# Onsager's bound, improved by the squares of the random-phase approximation: two Ge–H σ bonds of digermane

Digermane (Ge₂H₆, SMILES [GeH3][GeH3], with its heavy atoms numbered from the left). Bond lengths in Å: Ge2–H6, Ge2–H8 1.50. We keep 4 electrons in 4 localized RHF/def2-SVP orbitals, and freeze the other 66. Filled in the mean field: 1 = σ(Ge2–H6), 2 = σ(Ge2–H8). Empty: 3 = σ*(Ge2–H8), 4 = σ*(Ge2–H6). The exchange integrals (pq|pq) listed below are rounded up, to keep the repulsion positive.

H = Σ h_pq E_pq + ½ Σ (pq|rs) (E_pq E_rs − δ_qr E_ps), where E_pq = a†_p↑ a_q↑ + a†_p↓ a_q↓. It is defined by these rounded integrals, in units of 5 millihartree, with h_pq = h_qp and (pq|rs) = (qp|rs) = (rs|pq). Any others are zero.
h11 = −330, h22 = −330, h33 = −202, h44 = −202, h12 = −17, h13 = −11, h14 = 4, h23 = 4, h24 = −11, h34 = −11
(11|11) = 114, (11|22) = 54, (11|33) = 58, (11|44) = 96, (22|22) = 114, (22|33) = 96, (22|44) = 58, (33|33) = 91, (33|44) = 61, (44|44) = 91
(12|12) = 2, (13|13) = 4, (14|14) = 23, (23|23) = 23, (24|24) = 4, (34|34) = 4
(11|12) = 2, (11|14) = −18, (11|23) = 8, (11|24) = 6, (11|34) = 4, (22|12) = 2, (22|13) = 6, (22|14) = 8, (22|23) = −18, (22|34) = 4, (33|12) = 1, (33|13) = 4, (33|14) = 8, (33|23) = −14, (33|34) = 3, (44|12) = 1, (44|14) = −14, (44|23) = 8, (44|24) = 4, (44|34) = 3
(12|13) = 2, (12|14) = 1, (12|23) = 1, (12|24) = 2, (12|34) = 2, (13|14) = 2, (13|23) = −1, (13|24) = 2, (13|34) = 3, (14|23) = 1, (14|24) = −1, (14|34) = −1, (23|24) = 2, (23|34) = −1, (24|34) = 3

Proved bounds are rounded outwards, the gaps between them come from the printed numbers, and a number after “at most” is rounded up. Means, estimates and other approximate numbers below are rounded one at a time, so a list of them can miss its exact total in the last digit, and one that shows as zero may just be small. The bounds and gains that are used to compare choices come from unrounded coefficients, so a proof with rounded ones can differ from them. Choices that are combined are tuned again together, so their gains do not simply add.

The aim is to bound the lowest energy E of 4 electrons from below, by writing H as nonnegative operators plus a one-electron operator. Write E12 for E_pq with p = 1 and q = 2, n1 = E11, T12 = E12 + E21 and |A|² = A†A.

## The repulsion as a sum of squares

Measure the densities from their mean-field values: δn1 = n1 − 2, δn2 = n2 − 2, δn3 = n3 and δn4 = n4. Let X_pq be δn_p for p = q and T_pq for p < q, and W = ½ Σ (pq|rs) X_pq X_rs, summed over p ≤ q and r ≤ s. Then H − W = Σ h_pq E_pq + J − S. Here J is the mean field's Hartree potential less its Hartree energy, and S = ½ Σ (pr|rq) E_pq is the self-interaction:
J = −672 + 336 n1 + 336 n2 + 308 n3 + 308 n4 + 8 T12 + 12 T13 − 20 T14 − 20 T23 + 12 T24 + 16 T34
S = 71.5 n1 + 71.5 n2 + 61 n3 + 61 n4 + T12 + 2 T13 − 13.5 T14 − 13.5 T23 + 2 T24 + 5 T34

Completing the square in each X in turn (a Cholesky factorization) writes W as a sum of squares of Hermitian operators, whose weights are all positive: δn1 57, δn2 44, δn3 4.2, δn4 3.8, T12 0.91, T13 0.84, T14 6.5, T23 4.3, T24 0.81, T34 0.39. Dropping W, as Onsager did, leaves
H ≥ −672 − 65.5 n1 − 65.5 n2 + 45 n3 + 45 n4 − 10 T12 − T13 − 2.5 T14 − 2.5 T23 − T24
A one-electron operator is least when the lowest eigenvectors of its matrix are filled with two electrons each. Its eigenvalues, rounded down, are −75.61, −55.53, 45.02 and 45.1, so E ≥ −672 − 2·75.61 − 2·55.53 = −934.28. Here and below, weights and slacks are shown rounded, but the weights' signs and the bounds on the eigenvalues were checked in exact arithmetic.

## A trial state

H is small enough to diagonalize numerically, so we use the ground state and its energy to choose a short trial state, allowing up to seven configurations and 26 determinants in all. For an upper bound, mix these configurations, where |↑↓20⟩ means a†_1↑ a†_2↓ a†_3↑ a†_3↓ acting on the vacuum, and so on:
φ1 = |2200⟩
φ2 = |2020⟩ + |0202⟩
φ3 = |↑↑↓↓⟩ + |↑↓↑↓⟩ − 2|↑↓↓↑⟩ − 2|↓↑↑↓⟩ + |↓↑↓↑⟩ + |↓↓↑↑⟩
φ4 = |↑↓20⟩ − |↓↑20⟩ + |↑↓02⟩ − |↓↑02⟩
φ5 = |2002⟩ + |0220⟩
The determinant |2200⟩ has the energy −2·330 − 2·330 + 114 + 114 + 4·54 − 2·2 = −880. By the Slater–Condon rules, the lower triangle of ⟨φi|H + 880|φj⟩ is
φ1: 0
φ2: 46, 490
φ3: −12, 24, 2400
φ4: 4, −48, −24, 992
φ5: 8, 12, 0, −48, 718
Take ψ = 200 φ1 − 19 φ2 + φ3 − 2 φ4 − 2 φ5. Then ⟨ψ|H + 880|ψ⟩ = −181806 and ⟨ψ|ψ⟩ = 40758, so E ≤ −880 − 181806/40758 ≤ −884.46.

## Where the slack is

Dropping W treats every X as if it could stay at zero. But in |2200⟩ a transition density T_ia, from an orbital i to an emptier orbital a, has ⟨T_ia²⟩ = n_i − n_a, so the loss should be near ½ Σ (n_i − n_a)(ia|ia) = 4 + 23 + 23 + 4 = 54. The bounds are in fact about 49.82 apart, of which ⟨W⟩ in ψ is 45.51, and 4.31 is the one-electron operator's mean in ψ above its minimum.

## Squares that nearly vanish on the ground state

The de-excitation E_ia gives zero on the mean-field state, so a square built around it wastes little. With a little T_ia added, w E_ia + c T_ia = (w + c) E_ia + c E_ai has the form of an annihilation operator of the random-phase approximation. For any C = Σ c_pq X_pq and w > 0,
|w E_ia + C|²/w = w E_ai E_ia + ½ (T_ia C + C T_ia) + C²/w + ½ [E_ai − E_ia, C].
The two middle terms come out of W. The commutator is a one-electron operator, by [E_pq, E_rs] = δ_qr E_ps − δ_ps E_rq. The first term has to be paid for by the gap between the two orbitals' levels, which are the coefficients of n_i and n_a in the bound on H above. The operator E_ai E_ia is at most 2, and vanishes if a is empty or i is full, so for any split w = u + v with u, v ≥ 0,
2u (2 − n_i) + 2v n_a − w E_ai E_ia ≥ 0.
Subtracting this from H raises level i by 2u and lowers level a by 2v. For an estimate take C = c T_ia alone. It uses up the term ½ K T_ia² of W, where K = (ia|ia), when c + c²/w = K/2, and its commutator c (n_a − n_i) then gains c for each electron that i has more than a. The levels meet when 2w + 2c reaches their gap Δ, which gives c = KΔ/(2K + 2Δ).

| excitation i → a | K | Δ | c | w | estimated gain |
| --- | --- | --- | --- | --- | --- |
| 1 → 3 | 4 | 110.5 | 1.93 | 53.3 | 3.9 |
| 1 → 4 | 23 | 110.5 | 9.52 | 45.7 | 19.0 |
| 2 → 3 | 23 | 110.5 | 9.52 | 45.7 | 19.0 |
| 2 → 4 | 4 | 110.5 | 1.93 | 53.3 | 3.9 |

Excitations that share an orbital have to share its distance from the Fermi level, so begin with the best set that share none, leaving out any that gains under a tenth as much as the largest. That is 1 → 4 and 2 → 3, for an estimated gain of 38.0. Once T_ia² is used up, W can stay positive only if its other terms with T_ia go too. So each further X_pq enters C with about (ia|pq)/(1 + 2c/w), less whatever any other squares already take of that coupling. Since all the levels have to fit around one Fermi level, we take w and its split into u and v from a numerical optimization of every coefficient, and then tune them to suit this rule for C.

For 1 → 4 take u = 20 and v = 20:
80 − 40 n1 + 40 n4 − 40 E41E14 ≥ 0
|40 E14 + C14|²/40 ≥ 0, with C14 = 9.32 T14 − 12.3 δn1 + 5.6 δn2 + 5.6 δn3 − 9.6 δn4 + 0.7 T12 + 1.4 T13 + 0.34 T23 − 0.7 T24 − 0.7 T34
½ [E41 − E14, C14] = −9.32 n1 + 9.32 n4 + 0.35 T12 + 0.35 T13 − 1.35 T14 + 0.35 T24 + 0.7 T34

For 2 → 3 take u = 20 and v = 20:
80 − 40 n2 + 40 n3 − 40 E32E23 ≥ 0
|40 E23 + C23|²/40 ≥ 0, with C23 = 9.32 T23 + 5.6 δn1 − 12.3 δn2 − 9.6 δn3 + 5.6 δn4 + 0.7 T12 − 0.7 T13 + 0.34 T14 + 1.4 T24 − 0.7 T34
½ [E32 − E23, C23] = −9.32 n2 + 9.32 n3 + 0.35 T12 + 0.35 T13 − 1.35 T23 + 0.35 T24 + 0.7 T34

Subtract all these nonnegative operators from H. An exact Cholesky factorization confirms that what remains of W is still a sum of squares. Its terms in the T_ia² are roughly
1.9 T13² + 0.0056 T14² + 0.0056 T23² + 1.9 T24²
Dropping it leaves
H ≥ −832 − 16.18 n1 − 16.18 n2 − 4.32 n3 − 4.32 n4 − 10.7 T12 − 1.7 T13 − 1.15 T14 − 1.15 T23 − 1.7 T24 − 1.4 T34
Its eigenvalues, rounded down, are −27.26, −5.6, −5.35 and −2.81, so E ≥ −832 − 2·27.26 − 2·5.6 = −897.72.

The lower bound is at most 13.26 below the upper bound. Evaluating each nonnegative part in ψ shows where that slack lies.

| part | slack |
| --- | --- |
| the bound on E41E14 | 0.77 |
| the square for 1 → 4 | 1.21 |
| the bound on E32E23 | 0.77 |
| the square for 2 → 3 | 1.21 |
| what remains of W | 7.94 |
| the one-electron part | 1.35 |
| rounding of the total and of the rows above | 0.01 |

## What to add next

- A square for another excitation takes its exchange integral out of W, but competes for the same gaps.
- The bound on E_ai E_ia is loose when both electrons have moved from i to a. Squares of pair operators can put that slack to use. A plain square leaves a loss of K − 2c = K²/(K + Δ), which is roughly twice the pair's true correlation energy, so they should win back about half of that.
- Any sum q of the δn is an integer, so q(q + 1) ≥ 0 and q(q − 1) ≥ 0. Subtracting a multiple of the first spends some of W to lower those orbitals' levels, and of the second to raise them, which can leave more room for u and v.
- A leftover term in T_ia lets the one-electron part mix i and a without paying any repulsion. Centring the squares on another density adds that density's potential, which can cancel the term.

With every coefficient optimized numerically, the inequalities used so far would give about −897.59. The table has a selection of candidates. The last column is how much each candidate would add to that, optimized in the same way (computed, not proved).

| candidate | evidence | gain |
| --- | --- | --- |
| a square for 1 → 3 | what remains of W's T13² term is 3.7 in ψ, and level 3 is now 11.9 above level 1 | 2.62 |
| a square for 2 → 4 | what remains of W's T24² term is 3.7 in ψ, and level 4 is now 11.9 above level 2 | 2.62 |
| pair squares for 1 → 4 | ½ K²/(K + Δ) ≈ 1.98 | 1.69 |
| pair squares for 2 → 3 | ½ K²/(K + Δ) ≈ 1.98 | 1.69 |
| a downward shift of levels 1 and 4 | now at −16.2 and −4.3 | 0.00 |
| an upward shift of levels 2 and 3 | now at −16.2 and −4.3 | 0.00 |
| new centres | T13 has the coefficient −1.7, and level 3 is now 11.9 above level 1 | 0.67 |

Go through the best candidates in order of gain, keeping each that still adds enough to those already kept, up to three now and two more in a second and last round. What counts as enough is set afresh in each round, from its best gain and the distance to the upper bound. Take a square for 1 → 3, a square for 2 → 4 and pair squares for 1 → 4, for a bound of about −890.27.

After that the others would add: pair squares for 2 → 3, 1.84; a downward shift of levels 1 and 4, 0.00; an upward shift of levels 2 and 3, 0.00; new centres, 0.19.

Take pair squares for 2 → 3 as well, for a bound of about −888.43.

## The improved proof

Start again from Onsager's form of H, with new weights and with operators D in place of the C. The weights are found as before, and the D follow the same rule as the C. With that rule and the rounding, the proof can fall short of the optimized bound.

With the pair operator P_p = a_p↓ a_p↑, the bound on E_ai E_ia still holds after subtracting 2u |P_i†|² + 2v |P_a|². Put in their place 2u |P_i† + t P_a†|² + 2v |P_a + t P_i|², which nearly vanish if −t is near the amplitude for moving the pair from i to a. Since 2 (P_a†P_i + P_i†P_a) = T_ia² − 2 E_ai E_ia + n_a − n_i, 2|P_i|² ≤ n_i and 2|P_a†|² ≤ 2 − n_a, that gives
2u (2 − n_i) + 2v n_a + ½ s (T_ia² + n_a − n_i) + u t² (2 − n_a) + v t² n_i − w E_ai E_ia ≥ 0,
where s = 2 (u + v) t and w = u + v + s. We round u t² and v t² up.

For 1 → 4 take u = 16, v = 15 and s = 8.4, so that t ≈ 0.14:
64.6 − 35.92 n1 + 33.9 n4 + 4.2 T14² − 39.4 E41E14 ≥ 0
|39.4 E14 + D14|²/39.4 ≥ 0, with D14 = 6.28 T14 − 13.7 δn1 + 6.1 δn2 + 6.1 δn3 − 10.7 δn4 + 0.7 T12 + 1.3 T13 + 0.39 T23 − 0.68 T24 − 0.8 T34
½ [E41 − E14, D14] = −6.28 n1 + 6.28 n4 + 0.34 T12 + 0.4 T13 − 1.5 T14 + 0.35 T24 + 0.65 T34

For 2 → 3 take u = 15, v = 15 and s = 8.4, so that t ≈ 0.14:
60.6 − 33.9 n2 + 33.9 n3 + 4.2 T23² − 38.4 E32E23 ≥ 0
|38.4 E23 + D23|²/38.4 ≥ 0, with D23 = 6.26 T23 + 6.1 δn1 − 13.6 δn2 − 10.6 δn3 + 6.1 δn4 + 0.7 T12 − 0.68 T13 + 0.38 T14 + 1.29 T24 − 0.8 T34
½ [E32 − E23, D23] = −6.26 n2 + 6.26 n3 + 0.34 T12 + 0.35 T13 − 1.5 T23 + 0.4 T24 + 0.645 T34

For 1 → 3 take u = 3.3 and v = 3.4:
13.2 − 6.6 n1 + 6.8 n3 − 6.7 E31E13 ≥ 0
|6.7 E13 + D13|²/6.7 ≥ 0, with D13 = 1.51 T13 + 0.3 δn1 + 3.5 δn2 + 2.2 δn3 + 0.3 δn4 + 1.2 T12 + 0.22 T14 − 0.12 T23 + 0.71 T24 + 1.8 T34
½ [E31 − E13, D13] = −1.51 n1 + 1.51 n3 + 0.06 T12 − 0.95 T13 − 0.9 T14 + 0.6 T23 + 0.11 T34

For 2 → 4 take u = 3.4 and v = 3.4:
13.6 − 6.8 n2 + 6.8 n4 − 6.8 E42E24 ≥ 0
|6.8 E24 + D24|²/6.8 ≥ 0, with D24 = 1.52 T24 + 3.5 δn1 + 0.3 δn2 + 0.3 δn3 + 2.2 δn4 + 1.2 T12 + 0.73 T13 − 0.12 T14 + 0.23 T23 + 1.8 T34
½ [E42 − E24, D24] = −1.52 n2 + 1.52 n4 + 0.06 T12 + 0.6 T14 − 0.9 T23 − 0.95 T24 + 0.115 T34

Subtract all these nonnegative operators from H. An exact Cholesky factorization confirms that what remains of W is still a sum of squares. Its terms in the T_ia² are roughly
0.016 T13² + 0.0059 T14² + 0.0057 T23² + 0.0099 T24²
Dropping it leaves
H ≥ −824 − 15.19 n1 − 17.02 n2 − 3.47 n3 − 3.5 n4 − 10.8 T12 − 0.8 T13 − 0.7 T14 − 0.7 T23 − 0.8 T24 − 1.52 T34
Its eigenvalues, rounded down, are −27.05, −5.28, −4.9 and −1.97, so E ≥ −824 − 2·27.05 − 2·5.28 = −888.66.

The lower bound is at most 4.20 below the upper bound. Evaluating each nonnegative part in ψ shows where that slack lies.

| part | slack |
| --- | --- |
| the bound on E41E14 | 0.18 |
| the square for 1 → 4 | 0.32 |
| the bound on E32E23 | 0.20 |
| the square for 2 → 3 | 0.34 |
| the bound on E31E13 | 0.24 |
| the square for 1 → 3 | 0.73 |
| the bound on E42E24 | 0.25 |
| the square for 2 → 4 | 0.73 |
| what remains of W | 0.58 |
| the one-electron part | 0.62 |
| rounding of the total and of the rows above | 0.01 |

## Result

So −888.66 ≤ E ≤ −884.46 is proved for this Hamiltonian. The window is 4.20 wide (about 21 millihartree), against the 4.46 by which the upper bound lies below the mean-field determinant. Diagonalizing in floating point gives E ≈ −884.56, which isn't part of the proof.

# The same method for two Ge–H σ bonds of digermane with its Ge2–H8 bond stretched to 2.05 Å

Digermane (Ge₂H₆, SMILES [GeH3][GeH3], with its heavy atoms numbered from the left), with its Ge2–H8 bond stretched from 1.50 to 2.05 Å. Bond lengths in Å: Ge2–H6 1.50. We keep 4 electrons in 4 localized RHF/def2-SVP orbitals, and freeze the other 66. Filled in the mean field: 1 = σ(Ge2–H6), 2 = σ(Ge2–H8). Empty: 3 = σ*(Ge2–H8), 4 = σ*(Ge2–H6). The exchange integrals (pq|pq) listed below are rounded up, to keep the repulsion positive.

H = Σ h_pq E_pq + ½ Σ (pq|rs) (E_pq E_rs − δ_qr E_ps), where E_pq = a†_p↑ a_q↑ + a†_p↓ a_q↓. It is defined by these rounded integrals, in units of 5 millihartree, with h_pq = h_qp and (pq|rs) = (qp|rs) = (rs|pq). Any others are zero.
h11 = −321, h22 = −272, h33 = −211, h44 = −191, h12 = −11, h13 = −8, h14 = 6, h23 = −5, h24 = −10, h34 = −12
(11|11) = 114, (11|22) = 48, (11|33) = 55, (11|44) = 97, (22|22) = 93, (22|33) = 84, (22|44) = 51, (33|33) = 83, (33|44) = 57, (44|44) = 91
(12|12) = 2, (13|13) = 4, (14|14) = 23, (23|23) = 24, (24|24) = 3, (34|34) = 4
(11|13) = −1, (11|14) = −17, (11|23) = 11, (11|24) = 6, (11|34) = 3, (22|12) = 2, (22|13) = 5, (22|14) = 6, (22|23) = −15, (22|34) = 4, (33|12) = 1, (33|13) = 3, (33|14) = 7, (33|23) = −10, (33|34) = 2, (44|13) = −1, (44|14) = −14, (44|23) = 11, (44|24) = 4, (44|34) = 2
(12|13) = 2, (12|14) = 2, (12|23) = 1, (12|24) = 1, (12|34) = 1, (13|14) = 2, (13|23) = −1, (13|24) = 1, (13|34) = 3, (14|23) = 2, (14|24) = −1, (14|34) = −1, (23|24) = 2, (23|34) = −1, (24|34) = 2

The aim is to bound the lowest energy E of 4 electrons from below, by writing H as nonnegative operators plus a one-electron operator.

## The repulsion as a sum of squares

Measure the densities from their mean-field values: δn1 = n1 − 2, δn2 = n2 − 2, δn3 = n3 and δn4 = n4. Then H − W = Σ h_pq E_pq + J − S.
J = −606 + 324 n1 + 282 n2 + 278 n3 + 296 n4 + 4 T12 + 8 T13 − 22 T14 − 8 T23 + 12 T24 + 14 T34
S = 71.5 n1 + 61 n2 + 57.5 n3 + 60.5 n4 + T13 − 13.5 T14 − 10.5 T23 + 2.5 T24 + 4 T34

Completing the square in each X in turn (a Cholesky factorization) writes W as a sum of squares of Hermitian operators, whose weights are all positive: δn1 57, δn2 36, δn3 2.8, δn4 3.3, T12 0.93, T13 0.88, T14 5.7, T23 5.1, T24 0.95, T34 0.22. Dropping W, as Onsager did, leaves
H ≥ −606 − 68.5 n1 − 51 n2 + 9.5 n3 + 44.5 n4 − 7 T12 − T13 − 2.5 T14 − 2.5 T23 − 0.5 T24 − 2 T34
Its eigenvalues, rounded down, are −71.06, −48.62, 9.5 and 44.66, so E ≥ −606 − 2·71.06 − 2·48.62 = −845.36.

## A trial state

H is small enough to diagonalize numerically, so we use the ground state and its energy to choose a short trial state, allowing up to seven configurations and 26 determinants in all. For an upper bound, mix these configurations, where |20↑↓⟩ means a†_1↑ a†_1↓ a†_3↑ a†_4↓ acting on the vacuum, and so on:
φ1 = |2200⟩
φ2 = |2020⟩
φ3 = |0202⟩
φ4 = |0022⟩
φ5 = |20↑↓⟩ − |20↓↑⟩
φ6 = |↑↓20⟩ − |↓↑20⟩
φ7 = |02↑↓⟩ − |02↓↑⟩
The determinant |2200⟩ has the energy −2·321 − 2·272 + 114 + 93 + 4·48 − 2·2 = −791. By the Slater–Condon rules, the lower triangle of ⟨φi|H + 791|φj⟩ is
φ1: 0
φ2: 24, 136
φ3: 23, 0, 247
φ4: 0, 23, 24, 381
φ5: 4, −12, 0, −4, 398
φ6: 2, −16, 0, −2, 2, 318
φ7: 4, 0, −8, −4, 4, 0, 484
Take ψ = 100 φ1 − 17 φ2 − 9 φ3 + 2 φ4 − φ5 − φ6 − φ7. Then ⟨ψ|H + 791|ψ⟩ = −66437 and ⟨ψ|ψ⟩ = 10380, so E ≤ −791 − 66437/10380 ≤ −797.40.

## Where the slack is

Dropping W treats every X as if it could stay at zero. But in |2200⟩ a transition density T_ia, from an orbital i to an emptier orbital a, has ⟨T_ia²⟩ = n_i − n_a, so the loss should be near ½ Σ (n_i − n_a)(ia|ia) = 4 + 23 + 24 + 3 = 54. The bounds are in fact about 47.96 apart, of which ⟨W⟩ in ψ is 42.31, and 5.65 is the one-electron operator's mean in ψ above its minimum.

## Squares that nearly vanish on the ground state

| excitation i → a | K | Δ | c | w | estimated gain |
| --- | --- | --- | --- | --- | --- |
| 1 → 3 | 4 | 78 | 1.9 | 37.1 | 3.8 |
| 1 → 4 | 23 | 113 | 9.56 | 46.9 | 19.1 |
| 2 → 3 | 24 | 60.5 | 8.6 | 21.7 | 17.2 |
| 2 → 4 | 3 | 95.5 | 1.45 | 46.3 | 2.9 |

Excitations that share an orbital have to share its distance from the Fermi level, so begin with the best set that share none, leaving out any that gains under a tenth as much as the largest. That is 1 → 4 and 2 → 3, for an estimated gain of 36.3. Once T_ia² is used up, W can stay positive only if its other terms with T_ia go too. So each further X_pq enters C with about (ia|pq)/(1 + 2c/w), less whatever any other squares already take of that coupling.

For 1 → 4 take u = 16 and v = 22:
64 − 32 n1 + 44 n4 − 38 E41E14 ≥ 0
|38 E14 + C14|²/38 ≥ 0, with C14 = 9.21 T14 − 11.6 δn1 + 4.3 δn2 + 4.9 δn3 − 9.6 δn4 + 1.3 T12 + 1.4 T13 + 0.83 T23 − 0.7 T24 − 0.7 T34
½ [E41 − E14, C14] = −9.21 n1 + 9.21 n4 + 0.35 T12 + 0.35 T13 − T14 + 0.65 T24 + 0.7 T34

For 2 → 3 take u = 10 and v = 8.5:
40 − 20 n2 + 17 n3 − 18.5 E32E23 ≥ 0
|18.5 E23 + C23|²/18.5 ≥ 0, with C23 = 8.26 T23 + 6.1 δn1 − 8 δn2 − 5.4 δn3 + 6 δn4 + 0.5 T12 − 0.6 T13 + 0.4 T14 + 1.1 T24 − 0.5 T34
½ [E32 − E23, C23] = −8.26 n2 + 8.26 n3 + 0.3 T12 + 0.25 T13 − 1.3 T23 + 0.25 T24 + 0.55 T34

Subtract all these nonnegative operators from H. An exact Cholesky factorization confirms that what remains of W is still a sum of squares. Its terms in the T_ia² are roughly
1.9 T13² + 0.049 T14² + 0.034 T23² + 1.4 T24²
Dropping it leaves
H ≥ −710 − 27.29 n1 − 22.74 n2 − 15.76 n3 − 8.71 n4 − 7.65 T12 − 1.6 T13 − 1.5 T14 − 1.2 T23 − 1.4 T24 − 3.25 T34
Its eigenvalues, rounded down, are −33.47, −17.06, −16.61 and −7.39, so E ≥ −710 − 2·33.47 − 2·17.06 = −811.06.

The lower bound is at most 13.66 below the upper bound.

| part | slack |
| --- | --- |
| the bound on E41E14 | 0.65 |
| the square for 1 → 4 | 1.37 |
| the bound on E32E23 | 1.06 |
| the square for 2 → 3 | 1.57 |
| what remains of W | 7.38 |
| the one-electron part | 1.63 |

## What to add next

With every coefficient optimized numerically, the inequalities used so far would give about −810.80. The table has a selection of candidates. The last column is how much each candidate would add to that, optimized in the same way (computed, not proved).

| candidate | evidence | gain |
| --- | --- | --- |
| a square for 1 → 3 | what remains of W's T13² term is 3.7 in ψ, and level 3 is now 11.5 above level 1 | 2.11 |
| a square for 2 → 4 | what remains of W's T24² term is 2.7 in ψ, and level 4 is now 14.0 above level 2 | 2.01 |
| pair squares for 1 → 4 | ½ K²/(K + Δ) ≈ 1.94 | 1.70 |
| pair squares for 2 → 3 | ½ K²/(K + Δ) ≈ 3.41 | 2.35 |
| a downward shift of levels 2 and 3 | now at −22.7 and −15.8 | 0.00 |
| an upward shift of levels 2 and 3 | now at −22.7 and −15.8 | 0.00 |
| new centres | T13 has the coefficient −1.6, and level 3 is now 11.5 above level 1 | 0.76 |

Take pair squares for 2 → 3, a square for 1 → 3 and a square for 2 → 4, for a bound of about −803.91.

After that the others would add: pair squares for 1 → 4, 1.90; a downward shift of levels 2 and 3, 0.00; an upward shift of levels 2 and 3, 0.00; new centres, 0.34.

Take pair squares for 1 → 4 as well, for a bound of about −802.01.

## The improved proof

Start again from Onsager's form of H, with new weights and with operators D in place of the C.

For 1 → 4 take u = 10.9, v = 17 and s = 8.1, so that t ≈ 0.15:
44.06 − 25.49 n1 + 37.82 n4 + 4.05 T14² − 36 E41E14 ≥ 0
|36 E14 + D14|²/36 ≥ 0, with D14 = 6.31 T14 − 12.7 δn1 + 4.7 δn2 + 5.3 δn3 − 10.6 δn4 + 1.4 T12 + 1.29 T13 + 0.87 T23 − 0.69 T24 − 0.8 T34
½ [E41 − E14, D14] = −6.31 n1 + 6.31 n4 + 0.345 T12 + 0.4 T13 − 1.05 T14 + 0.7 T24 + 0.645 T34

For 2 → 3 take u = 8.4, v = 6.2 and s = 7, so that t ≈ 0.24:
34.58 − 19.94 n2 + 15.41 n3 + 3.5 T23² − 21.6 E32E23 ≥ 0
|21.6 E23 + D23|²/21.6 ≥ 0, with D23 = 6.5 T23 + 7 δn1 − 9.4 δn2 − 6.4 δn3 + 7.1 δn4 + 0.6 T12 − 0.55 T13 + 0.52 T14 + 1.06 T24 − 0.6 T34
½ [E32 − E23, D23] = −6.5 n2 + 6.5 n3 + 0.275 T12 + 0.3 T13 − 1.5 T23 + 0.3 T24 + 0.53 T34

For 1 → 3 take u = 5.4 and v = 0:
21.6 − 10.8 n1 − 5.4 E31E13 ≥ 0
|5.4 E13 + D13|²/5.4 ≥ 0, with D13 = 1.49 T13 − 0.1 δn1 + 2.6 δn2 + 1.4 δn3 − 0.1 δn4 + 1.2 T12 + 0.19 T14 − 0.14 T23 + 0.38 T24 + 1.8 T34
½ [E31 − E13, D13] = −1.49 n1 + 1.49 n3 + 0.07 T12 − 0.75 T13 − 0.9 T14 + 0.6 T23 + 0.095 T34

For 2 → 4 take u = 0 and v = 5:
10 n4 − 5 E42E24 ≥ 0
|5 E24 + D24|²/5 ≥ 0, with D24 = 1.14 T24 + 3.3 δn1 + 0.5 δn2 + 0.4 δn3 + 2 δn4 + 0.6 T12 + 0.35 T13 − 0.1 T14 + 0.24 T23 + 1.2 T34
½ [E42 − E24, D24] = −1.14 n2 + 1.14 n4 + 0.05 T12 + 0.3 T14 − 0.6 T23 − 0.75 T24 + 0.12 T34

Subtract all these nonnegative operators from H. An exact Cholesky factorization confirms that what remains of W is still a sum of squares. Its terms in the T_ia² are roughly
0.014 T13² + 0.013 T14² + 0.0078 T23² + 0.0081 T24²
Dropping it leaves
H ≥ −706.24 − 24.41 n1 − 23.42 n2 − 13.9 n3 − 10.77 n4 − 7.74 T12 − 0.95 T13 − 0.85 T14 − T23 − 0.75 T24 − 3.39 T34
Its eigenvalues, rounded down, are −31.88, −16.17, −15.87 and −8.6, so E ≥ −706.24 − 2·31.88 − 2·16.17 = −802.34.

The lower bound is at most 4.94 below the upper bound.

| part | slack |
| --- | --- |
| the bound on E41E14 | 0.19 |
| the square for 1 → 4 | 0.45 |
| the bound on E32E23 | 0.17 |
| the square for 2 → 3 | 0.39 |
| the bound on E31E13 | 0.18 |
| the square for 1 → 3 | 0.93 |
| the bound on E42E24 | 0.16 |
| the square for 2 → 4 | 0.60 |
| what remains of W | 0.73 |
| the one-electron part | 1.13 |
| rounding of the total and of the rows above | 0.01 |

## Result

So −802.34 ≤ E ≤ −797.40 is proved for this Hamiltonian. The window is 4.94 wide (about 25 millihartree), against the 6.4 by which the upper bound lies below the mean-field determinant. Diagonalizing in floating point gives E ≈ −797.57, which isn't part of the proof.